Two-electron density-matrix bounds for triplet m-benzyne (C₆H₄), (10e, 10o)

The model geometry, chosen for the triplet, is planar C2v, with these bond lengths in Å: C1–C2, C2–C3 1.38; C1–C6, C3–C4 1.38; C4–C5, C5–C6 1.40; C2–H1 1.09; C4–H2, C6–H4 1.09; C5–H3 1.09. Angles: C3–C4–C5 117°, C6–C5–C4 121°, H2–C4–C5 121°. H is the Coulomb Hamiltonian of 10 electrons in the 10 natural orbitals of a ³B₂ CASSCF/cc-pVDZ solution, with 15 inner orbitals (9 a₁, 6 b₂) kept full. This finite model is defined by its integrals in double precision, and its lower bounds say nothing about the continuum.

Orbitals (C2v labels; main atomic weights):
1 (a₁): σ(C5–H3); H3 1s 44%, C5 2p 40%
2 (b₁): π(C–C); C4/C6 2p 35%, C1/C3 2p 31%, C5 2p 19%
3 (b₁): π(C–C); C2 2p 36%, C5 2p 30%, C1/C3 2p 18%
4 (a₂): π(C3–C4, C1–C6); C4/C6 2p 51%, C1/C3 2p 48%
5 (a₁): nonbonding; C1/C3 2p 71%, C1/C3 2s 22%
6 (b₂): nonbonding; C1/C3 2p 83%, C1/C3 2s 11%
7 (a₂): π*(C3–C4, C1–C6); C1/C3 2p 52%, C4/C6 2p 47%
8 (b₁): π*(C–C); C2 2p 34%, C5 2p 32%, C1/C3 2p 19%
9 (b₁): π*(C–C); C4/C6 2p 35%, C1/C3 2p 32%, C5 2p 18%
10 (a₁): σ*(C5–H3); H3 1s 53%, C5 2p 26%

The determinant Φ with occupations |2222110000⟩ and unpaired spins up lies at −229.4115 hartree. E is H's lowest triplet eigenvalue, in millihartree (mEh) from there, and −E will be called the correlation energy. How closely does each positivity condition bound E, and what does it forbid?

Energy bounds are rounded outwards (lower ones down, upper ones up). The gaps and percentages that follow come from the printed numbers, and are rounded down where marked ≥.

⟨H⟩ is linear in the one- and two-electron density matrices (the moments), so its minimum under conditions that every state obeys is a lower bound, here certified in interval arithmetic. The minimizing moments are called the optimum. With annihilators a, occupations n = a†a and their total N, ⟨B†B⟩ ≥ 0 for any linear combination B of monomials aa (D), a†a† (Q) or a†a (G). For aaa (T1) or a†aa (T2), the three-electron terms cancel in ⟨B†B + BB†⟩ ≥ 0. With S_z = S = 1, the sum rules are ⟨X(N↑ − 6)⟩ = ⟨X(N↓ − 4)⟩ = ⟨XS₊⟩ = 0 for X = 1 or a†a. They fix 15 ↑↑, 24 ↑↓ and 6 ↓↓ electron pairs, and 6, 24 and 15 hole pairs. The 1,936 distinct moments fill blocks of these sizes.
operators | A₁ | A₂ | B₁ | B₂
D, Q, ΔS_z = 0 | 30 | 20 | 28 | 22
D, Q, ΔS_z = ±1 | 10 | 10 | 14 | 11
G, ΔS_z = 0 | 60 | 40 | 56 | 44
G, ΔS_z = ±1 | 30 | 20 | 28 | 22
T1, ΔS_z = ±1/2 | 117 | 108 | 114 | 111
T1, ΔS_z = ±3/2 | 30 | 30 | 26 | 34
T2, ΔS_z = ±1/2 | 381 | 344 | 382 | 343
T2, ΔS_z = ±3/2 | 117 | 108 | 114 | 111

H couples Φ by V = 105 mEh to a function with occupations |2211111100⟩ that lies Δ = 694 above it, so those two alone reach about Δ/2 − √(V² + Δ²/4) = −16. Full CI (7,468 ³B₂ functions) gives a state Ψ with the leading weights |2222110000⟩ 0.855, |2211111100⟩ 0.030, |2220112000⟩ 0.021, |2202110200⟩ 0.020, |2221111000⟩ 0.013, |2121111010⟩ 0.012 and occupations 1.980, 1.958, 1.897, 1.887, 1.001, 0.999, 0.114, 0.105, 0.040, 0.019. Ψ proves E ≤ −98.555 and is numerically exact, so a lower bound's gap to that is its own slack. Among cheaper upper bounds, CISD (243 functions) gives −89.3, CISDT (1,337 functions) gives −92.0 and CISDTQ (3,709 functions) gives −98.28, with excitations counted by orbital occupations.

In the ladder, Pauli caps each spin orbital at one electron. An eigenvalue is the least value of a condition's mean square over B with coefficients of norm 1, and the last column has those below −10⁻⁵ of the next two conditions, at each optimum.
conditions | E ≥ | gap | gap over −E | seconds | eigenvalues
D | −5997 | 5898.445 | 5985% | 3.1 | Q −4.0, G −21
D+Pauli | −3968 | 3869.445 | 3926% | 2.7 | Q −1.0, G −7.1
DQ | −1653 | 1554.445 | 1577% | 3.0 | G −3.2, T1 −0.40
DG | −124.7 | 26.145 | 27% | 4.8 | Q −0.044, T1 −0.047
DQG | −118.06 | 19.505 | 20% | 5.3 | T1 −0.015, T2 −0.029
DQG+T1 | −105.73 | 7.175 | 7.3% | 10 | T2 −0.0056
DQG+T2 | −99.476 | 0.921 | 0.93% | 70 | T1 −0.00013
DQG+T1+T2 | −99.468 | 0.913 | 0.93% | 68 | –

D alone lets orbital 1 [σ(C5–H3)] hold 4.89 electrons, and Pauli closes 34% of the D gap.

The D+Pauli optimum violates Q, for example on orbitals 1 [σ(C5–H3)] and 5 [nonbonding]. For B = a†₁↑a†₅↑, B†B = (1−n₁↑)(1−n₅↑) = 1 − n₁↑ − n₅↑ + n₁↑n₅↑ has the rounded mean 0.000 in Ψ, but −0.979 in that optimum. In all, Q closes 60% of the D+Pauli gap. Imposing this inequality alone gives E ≥ −3963, or 0.2% of the gain from Q. All of Q on these 2 orbitals gives E ≥ −3462, or 22% of that gain.

The DQ optimum violates G, for example on orbitals 4 [π(C3–C4, C1–C6)], 5 [nonbonding] and 7 [π*(C3–C4, C1–C6)]. Take B₁ = a†₅↓a₇↑ and B₂ = a†₅↓a₄↑.
rounded mean of | Ψ | DQ
B₁†B₁ = (1−n₅↓)n₇↑ = n₇↑ − n₅↓n₇↑ | 0.058 | −0.092
B₂†B₂ = n₄↑(1−n₅↓) = n₄↑ − n₄↑n₅↓ | 0.941 | −0.185
B₁†B₂ = (1 − n₅↓)a†₇↑a₄↑ | 0.071 | 0.737
The last column's −0.185 for B₂ is already impossible, and the cross term makes it worse. For B = B₁ − B₂, ⟨B†B⟩ = −0.092 − 0.185 − 2×0.737 = −1.751, against 0.857 in Ψ. In all, G closes 99% of the DQ gap. Imposing this 2×2 block alone gains next to nothing. All of G on these 3 orbitals gains next to nothing.

The DG optimum violates Q, for example on orbitals 3 [π(C–C)], 4 [π(C3–C4, C1–C6)], 7 [π*(C3–C4, C1–C6)] and 8 [π*(C–C)]. Take B₁ = a†₃↑a†₈↑ and B₂ = a†₄↑a†₇↑.
rounded mean of | Ψ | DG
B₁†B₁ = (1−n₃↑)(1−n₈↑) = 1 − n₃↑ − n₈↑ + n₃↑n₈↑ | 0.017 | 0.006
B₂†B₂ = (1−n₄↑)(1−n₇↑) = 1 − n₄↑ − n₇↑ + n₄↑n₇↑ | 0.014 | 0.004
B₁†B₂ = a₈↑a₃↑a†₄↑a†₇↑ = a†₄↑a†₇↑a₈↑a₃↑ | 0.006 | 0.019
In the last column the cross term's size exceeds the Cauchy–Schwarz limit √(0.006×0.004) = 0.005. For B = B₁ − B₂, ⟨B†B⟩ = 0.006 + 0.004 − 2×0.019 = −0.028, against 0.019 in Ψ. In all, Q closes 25% of the DG gap. Imposing this 2×2 block alone gives E ≥ −124.0, or 11% of the gain from Q. All of Q on these 4 orbitals gives E ≥ −123.2, or 23% of that gain.

The DQG optimum violates T1, for example on orbitals 2, 3 [π(C–C)], 4 [π(C3–C4, C1–C6)], 7 [π*(C3–C4, C1–C6)] and 8 [π*(C–C)]. Take B₁ = a₄↓a₃↓a₂↓ and B₂ = a₈↓a₇↓a₂↓ (braces are anticommutators).
rounded mean of | Ψ | DQG
{B₁†, B₁} = n₂↓n₃↓n₄↓ + (1−n₂↓)(1−n₃↓)(1−n₄↓) = 1 − n₂↓ − n₃↓ − n₄↓ + n₂↓n₃↓ + n₂↓n₄↓ + n₃↓n₄↓ | 0.876 | 0.886
{B₂†, B₂} = n₂↓n₇↓n₈↓ + (1−n₂↓)(1−n₇↓)(1−n₈↓) | 0.015 | −0.001
{B₁†, B₂} = [n₂↓ + (1−n₂↓)]a†₃↓a†₄↓a₈↓a₇↓ = a†₃↓a†₄↓a₈↓a₇↓ | 0.075 | 0.084
The last column's −0.001 for B₂ is already impossible, and the cross term makes it worse. For B = B₁ − 7B₂, ⟨B†B + BB†⟩ = 0.886 − 49×0.001 − 14×0.084 = −0.339, against 0.561 in Ψ. In all, T1 closes 63% of the DQG gap. Imposing this 2×2 block alone gives E ≥ −117.96, or 0.8% of the gain from T1. All of T1 on these 5 orbitals gives E ≥ −116.65, or 11% of that gain.

The DQG optimum violates T2, for example on orbitals 2 [π(C–C)], 4 [π(C3–C4, C1–C6)] and 8 [π*(C–C)]. For B = a†₄↑a₈↓a₂↓, {B†, B} = n₂↓(1−n₄↑)n₈↓ + (1−n₂↓)n₄↑(1−n₈↓) = n₄↑ − n₂↓n₄↑ + n₂↓n₈↓ − n₄↑n₈↓ has the mean 0.011 in Ψ, but −0.009 in that optimum. In all, T2 closes 95% of the DQG gap. Imposing this inequality alone gives E ≥ −117.98, or 0.4% of the gain from T2. All of T2 on these 3 orbitals gives E ≥ −117.86, or 1.1% of that gain.

The DQG+T1 optimum violates T2, for example on orbitals 1 [σ(C5–H3)], 5 [nonbonding] and 10 [σ*(C5–H3)]. For B = a†₅↓a₁₀↑a₁↑, {B†, B} = n₁↑(1−n₅↓)n₁₀↑ + (1−n₁↑)n₅↓(1−n₁₀↑) = n₅↓ − n₁↑n₅↓ + n₁↑n₁₀↑ − n₅↓n₁₀↑ has the mean 0.0005 in Ψ, but −0.0011 in that optimum. In all, T2 closes 87% of the DQG+T1 gap. Imposing this inequality alone gains next to nothing. All of T2 on these 3 orbitals gains next to nothing.

The optima's moments, here and above, are uncertified. In this selection, n with no arrow counts both spins, and S is an orbital's spin.
rounded mean of | Ψ | DQG+T1+T2 | DQG+T1 | DQG | DQ
n₁ | 1.980 | 1.980 | 1.977 | 1.976 | 1.000
n₂ | 1.958 | 1.957 | 1.955 | 1.947 | 1.000
n₃ | 1.897 | 1.894 | 1.882 | 1.878 | 1.000
n₄ | 1.887 | 1.884 | 1.871 | 1.868 | 1.000
n₅ | 1.001 | 1.002 | 1.015 | 1.013 | 1.000
n₆ | 0.999 | 0.998 | 0.993 | 0.989 | 1.000
n₇ | 0.114 | 0.117 | 0.127 | 0.130 | 1.000
n₈ | 0.105 | 0.108 | 0.119 | 0.124 | 1.000
n₉ | 0.040 | 0.041 | 0.040 | 0.052 | 1.000
n₁₀ | 0.019 | 0.019 | 0.021 | 0.023 | 1.000
a†₇↑a†₇↓a₄↓a₄↑ | −0.145 | −0.145 | −0.145 | −0.141 | −0.003
a†₈↑a†₈↓a₃↓a₃↑ | −0.144 | −0.144 | −0.143 | −0.142 | −0.590
a†₁₀↑a†₁₀↓a₁↓a₁↑ | −0.090 | −0.090 | −0.091 | −0.094 | 0.000
S₅·S₆ | 0.249 | 0.248 | 0.244 | 0.243 | 0.050
S₄·S₈ | −0.022 | −0.022 | −0.021 | −0.021 | 0.048

So −99.468 ≤ E ≤ −98.555. CISD provably holds at least 89.3/118.06 ≥ 75.6% of the correlation energy by DQG, and 89.3/99.468 ≥ 89.7% by DQG+T1+T2.